The spatial extent of divinyl ether from density matrices under an energy cap

Divinyl ether, C₄H₆O, is the planar all-trans zigzag CH₂–CH–O–CH–CH₂, numbered 1 to 5 in that order. Its chain bonds lie in the yz plane at ±30° to +y, with the even atoms towards +z, and all its angles are 120°. Its bonds, and their symmetric copies, are C1–C2 = 1.34, C2–O3 = 1.36 and C–H = 1.09 Å. Ĥ is the Coulomb Hamiltonian of 6 π electrons (32 more are frozen) in 5 orbitals: π₁² π₂² π₃² of Hartree–Fock (RHF) in cc-pVDZ, and the 2 virtual π combinations closest to the STO-3G space. Its rounded integrals define a finite-basis problem, not the continuum one. Energies are in mEh, with totals counted from E(RHF) = −229.778 Eh. The Fock levels are π₁ −621 (70% on O3), π₂ −390, π₃ −320 (28% each on C1 and C5), π₄ 271 and π₅ 316 (26% each on C2 and C4). Percentages are uncertified weights of orbitals on atoms and, below, of vectors in excitations i → a of the RHF determinant (only the largest are listed).

ψ is the lowest of 28 ¹A₁ states (in C₂v), and A is the spatial extent, Σr² over the 6 active electrons, about the centre of nuclear charge (in a₀²). Operators are projected on these states. Enclose ⟨A⟩ in ψ by semidefinite programs over the 106 elements of the one- and two-electron density matrices, given the electron number N, the spin S and an upper bound U on the energy. Bounds are rounded outwards. Widths are taken from the printed bounds; other table entries, intermediate steps and diagnostics use unrounded values.

The one-electron matrix of A has the rounded eigenvalues 2.26, 8.78, 8.89, 22.9, 23.16. Filling the unrounded ones from either end with 3 pairs gives A₋ = 39.8 ≤ A ≤ A₊ = 109.9. Shell by shell, RHF gives 2×4.205 (π₁) + 2×16.272 (π₂) + 2×16.567 (π₃) ≈ 74.09. Every state has ⟨O†O⟩ ≥ 0 for O ~ aa (D), a†a† (Q) and a†a (G), and ⟨O†O + OO†⟩ ≥ 0 for aaa (T1) and a†aa (T2). For O ~ a†a that keep its spin and spatial symmetry, the eigenstate ψ also obeys 4 Brillouin equations ⟨[Ĥ, O]⟩ = 0 (B) and, being the lowest, stability, ⟨[O†, [Ĥ, O]]⟩ ≥ 0 (St). So ⟨A⟩ lies between the extremes of A over all density matrices that pass these tests and have ⟨Ĥ⟩ ≤ U; no gap is needed. With U = −51.75, from full CI, verified dual solutions give these intervals, whose widths are in units of 0.646, the distance from RHF's 74.087 to the uncertified true 73.441:
conditions | largest block | seconds | energy ≥ | ⟨A⟩ | width
D and occupations ≤ 2 | 9 | 0.23 | −1140 | [39.9, 109.3] | 110
DQ | 9 | 0.24 | −69 | [69.0, 77.5] | 13
DQG | 13 | 0.39 | −52.29 | [72.7, 74.3] | 2.5
DQG + B | 13 | 0.39 | −52.29 | [73.32, 73.64] | 0.50
DQG + T1 + T2 | 63 | 2.3 | −51.758 | [73.35, 73.53] | 0.28
DQG + T1 + T2 + B | 63 | 2.3 | −51.758 | [73.424, 73.458] | 0.053

B removes 80% of the DQG width. It cannot raise the energy bound, since the relaxed set is closed under orbital rotations. T1 and T2 take the distance from that bound to U from 0.54 to 0.008, for which a square-root law predicts a width of 1.6×√(0.008/0.54) ≈ 0.19; it is 0.18. Keeping occupations between 0 and 2, DQG + B gives [73.31, 73.70] without D, [73.1, 74.4] without Q and [71.0, 74.5] without G.

On states of this N and S, with the squares O†O sorted by O's spin, the DQG certificates read, with rounded multipliers, A − 72.7 ⪰ 0.709(U − Ĥ) + squares, whose mean in ψ includes 65% from singlet G, 14% from singlet Q and 11% from triplet G; and 74.3 − A ⪰ 0.713(U − Ĥ) + squares, whose mean in ψ includes 61% from singlet G, 17% from singlet Q and 11% from triplet G. DQG's extreme one-electron density matrices (uncertified) differ most in:
element | of A | at the minimum | in ψ | at the maximum
π₃–π₅ | 7.26 | −0.038 | −0.016 | 0.019
π₂–π₄ | 6.99 | −0.033 | −0.006 | 0.014
π₃ | 16.57 | 1.933 | 1.936 | 1.937
π₅ | 13.42 | 0.066 | 0.063 | 0.061
The minimum has |⟨[Ĥ, O]⟩| = 39 for the rotation of π₃ into π₅, and a violated doublet T2 condition, led by a†(π₃) a(π₄) a(π₃). The maximum has |⟨[Ĥ, O]⟩| = 38 for the rotation of π₃ into π₅, and a violated doublet T2 condition, led by a†(π₃) a(π₄) a(π₃).

Looser caps give these intervals, beside the extremes over genuine states under the same cap:
cap U | all ¹A₁ states (uncertified) | DQG | DQG + B | DQG + B + St
none | – | [39.8, 109.9] | [49.8, 105.2] | [61.0, 93.4]
0 (RHF) | [66.0, 81.0] | [65.9, 81.2] | [71.7, 75.5] | [71.7, 75.5]
−50.1 (CISD) | [72.1, 74.8] | [71.9, 75.1] | [73.16, 73.81] | [73.16, 73.81]
−51.75 (full CI) | [73.36, 73.53] | [72.7, 74.3] | [73.32, 73.64] | [73.32, 73.64]

Under the RHF and CISD caps, DQG + B gives a narrower interval than perfect knowledge of which density matrices belong to states would. With no cap, B and St leave 46% of DQG's interval, and B alone 79%. The RHF value, 74.0872, is first excluded by DQG + B, and DQG + T1 + T2 + B proves that correlation in this space lowers ⟨A⟩ by 0.629 to 0.664 a₀².